A strict-correlation bound on the ground state of three electrons hopping on 5 sites of a kagome lattice

A finite lattice model has three spin-polarized electrons, at most one per site. Along two unit vectors at 60°, the sites are A (2,0), B (1,1), C (2,1), D (3,1), E (0,2):

    A
   B C D
  E

The softened Coulomb pair energy 200/√(r² + 1) is rounded to w = 141, 100, 89, 71 at squared distances r² = 1, 3, 4, 7. A trap 28r² around C gives the rounded site energies v = A 28, B 28, C 0, D 28, E 84. With n_i counting the particles on site i, the Hamiltonian is Ĥ = T + Σ v_i n_i + W, where W is the total repulsion and T hops with amplitude −t = −20 along the bonds AB, AC, BC, BE, CD. E₀ is its lowest eigenvalue.

Bounds are rounded outwards (lower ones down, upper ones up). Gaps come from the printed numbers.

The pair energies are
    B   C   D   E
A 141 141 100  89
B     141  89 141
C         141 100
D              71

Upper bounds. Without hopping, the best configuration (list of occupied sites) is ADE, with repulsion 100 + 89 + 71 = 260 and site energy 140, so E₀ ≤ 400. A trial vector from diagonalizing 10 states gives E₀ ≤ 361.806, with ⟨n⟩ = A 0.71, B 0.32, C 0.27, D 0.93, E 0.76 (rounding makes them total 2.99). Gaps are relative to the 38.194 that hopping gains.

Lower bounds. For any potential u, Ĥ = (T + Σ (v_i + u_i) n_i) + (W − Σ u_i n_i). The first part describes free fermions, and is at least the sum of its lowest filled levels, which are rounded down here. The second is classical, and is at least its minimum over the 10 configurations.
1. Take u = 0. The filled levels sum to −29.425 + 18.187 + 42.075 = 30.837. The classical minimum is 260, at ADE. So E₀ ≥ 290.837 (gap 186%).
2. Take u = −v, which leaves bare hopping. The filled levels sum to −46.056 − 12.361 + 0.000 = −58.417. The classical minimum is 260 + 140 = 400, at ADE. So E₀ ≥ 341.583 (gap 53%).
3. Take the mean field of the trial occupations, Σ_{j≠i} w_ij ⟨n_j⟩, rounded and shifted: u = (52, 136, 160, 0, 9). The filled levels sum to 24.725 + 68.445 + 89.450 = 182.620. The classical minimum is 423 − 348 = 75, at ABC (tied with BCD). So E₀ ≥ 257.620 (gap 273%).
4. Maximize over u, which is Kohn–Sham theory with the strictly correlated functional, and round: u = (29, 70, 70, 0, 0). The filled levels sum to 15.442 + 37.638 + 75.083 = 128.163. The classical minimum is 330 − 99 = 231, at ABD (tied with ACE, ADE, BCD and BDE). So E₀ ≥ 359.163 (gap 6.9%).

Before u is rounded, mixtures of the free ground states and of the classical minima share one density, A 0.70, B 0.32, C 0.31, D 0.93, E 0.74 (uncertified). The determinant of the filled levels is itself a trial state, with energy at most 363.1. The gap of 2.643 has two sources: the trial vector lies 0.518 above step 4's sum of levels and 2.125 above its classical minimum. Eight of the vector's likeliest configurations are
configuration | repulsion W | Σu | W − Σu above its minimum | probability
ADE | 100 + 89 + 71 = 260 | 29 | 0 | 0.473
ABD | 141 + 100 + 89 = 330 | 99 | 0 | 0.169
CDE | 141 + 100 + 71 = 312 | 70 | 11 | 0.151
BDE | 89 + 141 + 71 = 301 | 70 | 0 | 0.085
BCD | 141 + 89 + 141 = 371 | 140 | 0 | 0.053
ACE | 141 + 89 + 100 = 330 | 99 | 0 | 0.049
ABC | 141 + 141 + 141 = 423 | 169 | 23 | 0.012
BCE | 141 + 141 + 100 = 382 | 140 | 11 | 0.0056

Changing the hopping, with u optimized anew and each gap relative to that hopping's gain:
t | E₀ ≥, with u = 0 | E₀ ≥, best u | E₀ ≤ | gap
3 | 312.9 | 398.00 | 398.54 | 37%
8 | 307.4 | 388.65 | 390.78 | 23%
20 | 290.8 | 359.163 | 361.806 | 6.9%
30 | 269.1 | 331.89 | 334.72 | 4.3%
80 | 134.1 | 188.97 | 192.28 | 1.6%
300 | −504.2 | −451.80 | −448.13 | 0.43%